Young-diagram inequalities for the SU(3) comb with two-site teeth

For each n ∈ ℤ, the sites aₙ, bₙ and cₙ have three states (colours), P swaps two sites, and

H = Σₙ [2 [P(aₙ, aₙ₊₁) + P(bₙ, cₙ)] + P(aₙ, bₙ)].

Bound the ground-state energy per cell, e, in exact rationals.

Bounds and percentage ranges are rounded outwards (lower ends down, upper ends up), but values after ≈ are rounded to the nearest. The gap and percentages come from the printed bounds.

Averaged over n, let x = ⟨P(aₙ, aₙ₊₁)⟩, y = ⟨P(aₙ, bₙ)⟩ and z = ⟨P(bₙ, cₙ)⟩, so that e = 2x + y + 2z. A block here is two groups of sites, with one coupling inside each and one between them. The sum P(A) of all swaps in a group equals Σ(column − row) over the boxes of its Young diagram, which has at most three rows and is written by row lengths. The swaps across are P(A; B) = P(A ∪ B) − P(A) − P(B), and α⊗β → γ gives the diagrams of A, B and A ∪ B. A block's lowest level is a linear inequality on the means, and a linear program combines these.

Single bonds give x ≥ −1, y ≥ −1 and z ≥ −1, so e ≥ −2 − 1 − 2 = −5. Such blocks of three gain nothing in x, y and z alone.

Blocks of four sites:
- P(a₁, b₂, a₃; a₂) is least for [21]⊗[1] → [211], at −2 − 0 = −2, so 2x + y ≥ −2 (the last optimum had −3).
Then e = (2x + y) + 2z ≥ −2 − 2 = −4. An optimal point is x = −1, y = 0, z = −1. Such blocks of five or six gain nothing in x, y and z alone.

All two-group blocks of up to six among seven consecutive sites (ordered a₁, b₁, c₁, a₂, …), with 15 unknowns, stay at −4.

From above, take products of antisymmetrized blocks. A swap is −1 inside one, and between blocks its mean is the chance of equal colours. Periods of 1, 2, 3 and 4 cells were searched.
- Single sites, repeated every two cells: give colour 1 to a₁, c₁, b₂ and colour 2 to b₁, a₂, c₂. Then x = 0, y = 0 and z = 0, so e ≤ 0.
- Pairs, repeated every three cells: antisymmetrize b₁c₁ in colours {1, 2}, a₂a₃ in colours {1, 2}, b₂c₂ in colours {1, 3} and b₃c₃ in colours {1, 3}; give colour 3 to a₁. Then x = (2×0 − 1)/3 = −1/3, y = (0 + 2×1/4)/3 = 1/6 and z = −1, so e ≤ −5/2 = −2.5.
- Up to three sites, repeated every three cells: antisymmetrize a₁a₂a₃ in a singlet, b₁c₁ in colours {1, 2}, b₂c₂ in colours {1, 2} and b₃c₃ in colours {1, 2}. Then x = (−2×1 + 1/3)/3 = −5/9, y = 1/3 and z = −1, so e ≤ −25/9 ≈ −2.7778.

Numerically, weighted clusters of 9 sites certify e ≥ −3.824 (1 s for the best cluster tried), and a matrix-product state of bond dimension 32 certifies e ≤ −3.417 (4 s). The gap between the rational bounds −4 and −25/9 is 1.22, about 24% of the best upper bound's depth below the infinite-temperature energy of 5/3. By the numerical bounds, the rational lower bound's own error is 14 to 48% of that gap.

The matrix-product state has x = −0.508, y = −0.434 and z = −0.983 (uncertified).

With coupling J on the x and z bonds, e = Jx + y + Jz. The inequalities above give:

J | optimal x, y, z | e ≥
0 to 2 | −1/2, −1, −1 | −1 − (3/2)J
2 to 4 | −1, 0, −1 | −2J